Freezing one spin at a time: a lower bound for a 14-site piece of the square lattice in the Hubbard model

The sites, with one orbital each, lie on a square grid:

 1   2   3
 4   5   6   7
         8   9  10  11
            12  13  14

The 18 nearest-neighbour bonds are 1–2–3, 4–5–6–7, 8–9–10–11, 12–13–14, 1–4, 2–5, 3–6, 6–8, 7–9, 9–12, 10–13 and 11–14. The Hamiltonian is H = −t Σ hᵢⱼ + Σ εᵢnᵢ + U Σ nᵢ↑nᵢ↓, where hᵢⱼ = Σσ (c†ᵢσ cⱼσ + h.c.) hops along a bond. Here t = 1 and U = 1, so energies are in units of t. The site energy εᵢ is −1 on sites 2 and 13, and 0 elsewhere.

We bound E₀, the lowest energy of this finite lattice model with eight electrons, from below using only 14×14 matrices.

Bounds are rounded outwards (lower ones down, upper ones up), unless marked “about”. Gaps and percentages come from the printed numbers.

The one-electron levels are −2.942, −2.741, −1.933, −1, −0.840, −0.710, 0 (twice), 0.231, 0.440, 1, 1.603, 2.220 and 2.672, so eight free electrons close a shell below a gap of 0.160. Minimizing the one-body part and the interaction separately gives about −17.23. From above, the best determinant found, which breaks spin symmetry with |n↑ − n↓| up to 0.23, gives −15.989 and a matrix-product state of bond dimension 200 gives E₀ ≤ −16.125, a correlation energy of 0.136.

Every multiplet has a state with four electrons of each spin. Write H = H↑ + H↓, where H↑ has the up spins' one-body terms and half of the interaction. The down electrons don't move in H↑ (a Falicov–Kimball model), so its minimum is found by freezing them on four sites, raising those by 0.5, and filling the lowest four levels. H↓ has the same minimum. There are 1,001 patterns, in 401 symmetry classes, and all were bounded in interval arithmetic in 0.03 s. These are the lowest eight and the highest two. A bond is cut if just one of its ends holds a frozen electron.

frozen on | equivalent patterns | bonds cut | moving electrons there | energy ≥
{3, 4, 7, 10} | 4 | 9 | 0.49 | −8.3050
{3, 4, 5, 10} | 2 | 8 | 0.52 | −8.3000
{1, 3, 4, 10} | 2 | 7 | 0.47 | −8.2994
{3, 4, 5, 7} | 4 | 7 | 0.52 | −8.2967
{1, 3, 4, 7} | 4 | 6 | 0.48 | −8.2964
{4, 5, 7, 10} | 4 | 8 | 0.53 | −8.2935
{3, 4, 7, 8} | 2 | 8 | 0.53 | −8.2906
{1, 3, 4, 5} | 2 | 5 | 0.50 | −8.2905
{1, 2, 6, 13} | 2 | 10 | 1.27 | −7.9022
{2, 6, 9, 13} | 1 | 14 | 1.40 | −7.8408

With {3, 4, 7, 10} frozen, the filled levels are −2.843, −2.655, −1.857 and −0.950, and the next is −0.687. Before rounding, the filled levels add up to the table's first energy, so E₀ ≥ 2×(−8.3050) = −16.6100. That closes 56% of the distance from −17.23 to the upper bound and leaves 357% of the correlation energy.

Nothing yet makes the frozen and the moving electrons share one density, as the two spins do at Sᶻ = 0 in any multiplet. Adding Σ wᵢ(nᵢ↑ − nᵢ↓) to H↑ and subtracting it from H↓ leaves H unchanged, and keeps the halves mirror images. A moving electron now pays wᵢ and a frozen one −wᵢ. The table gives mean densities per spin and site for the pattern above, each rounded on its own, and tuned values of w, with w₁ = 0.

equivalent sites | frozen | moving | trial state | w
1, 14 | 0 | 0.29 | 0.27 | 0
2, 13 | 0 | 0.50 | 0.42 | 0.11
3, 12 | 1/2 | 0.22 | 0.26 | −0.02
4, 11 | 1/2 | 0.20 | 0.26 | −0.03
5, 10 | 1/2 | 0.18 | 0.21 | −0.01
6, 9 | 0 | 0.43 | 0.37 | 0.08
7, 8 | 1/2 | 0.19 | 0.21 | −0.01

lowest patterns now | bonds cut | filled levels' sum ≥ | Σw over the pattern | energy ≥
{2, 6, 9, 13} | 14 | −7.7482 | 0.38 | −8.1282
{2, 6, 7, 13} | 10 | −7.8372 | 0.29 | −8.1272
{2, 3, 6, 9} | 9 | −7.8736 | 0.25 | −8.1236
{2, 7, 8, 13} | 10 | −7.9231 | 0.2 | −8.1231
{2, 6, 9, 10} | 12 | −7.8627 | 0.26 | −8.1227
{2, 5, 7, 13} | 9 | −7.9226 | 0.2 | −8.1226

So E₀ ≥ 2×(−8.1282) = −16.2564, and the gap shrinks by 73%, to 97% of the correlation energy. For other U and electron numbers N the same steps give:

U | N | a lowest pattern at w = 0 | bonds cut | E₀ ≥ | with tuned w | E₀ ≤ (determinant)
−4 | 8 | {2, 6, 9, 13} | 14 | −27.774 | −26.551 | −25.704
0.5 | 8 | {3, 4, 7, 10} | 9 | −16.881 | −16.700 | −16.601
2 | 8 | {3, 4, 11, 12} | 8 | −16.198 | −15.581 | −14.867
4 | 8 | {3, 4, 11, 12} | 8 | −15.735 | −14.727 | −12.865
8 | 8 | {3, 4, 11, 12} | 8 | −15.223 | −13.957 | −10.733
16 | 8 | {3, 4, 11, 12} | 8 | −14.775 | −13.505 | −10.166
1 | 2 | {4} | 2 | −5.864 | −5.829 | −5.793
1 | 4 | {7, 8} | 4 | −11.282 | −11.045 | −10.979
1 | 6 | {3, 4, 11} | 6 | −14.970 | −14.545 | −14.440
1 | 10 | {3, 4, 5, 7, 8} | 9 | −17.880 | −17.375 | −16.987
1 | 12 | {1, 3, 5, 7, 8, 14} | 13 | −18.771 | −17.802 | −17.492
1 | 14 | {1, 3, 5, 6, 10, 12, 14} | 14 | −17.984 | −17.440 | −16.958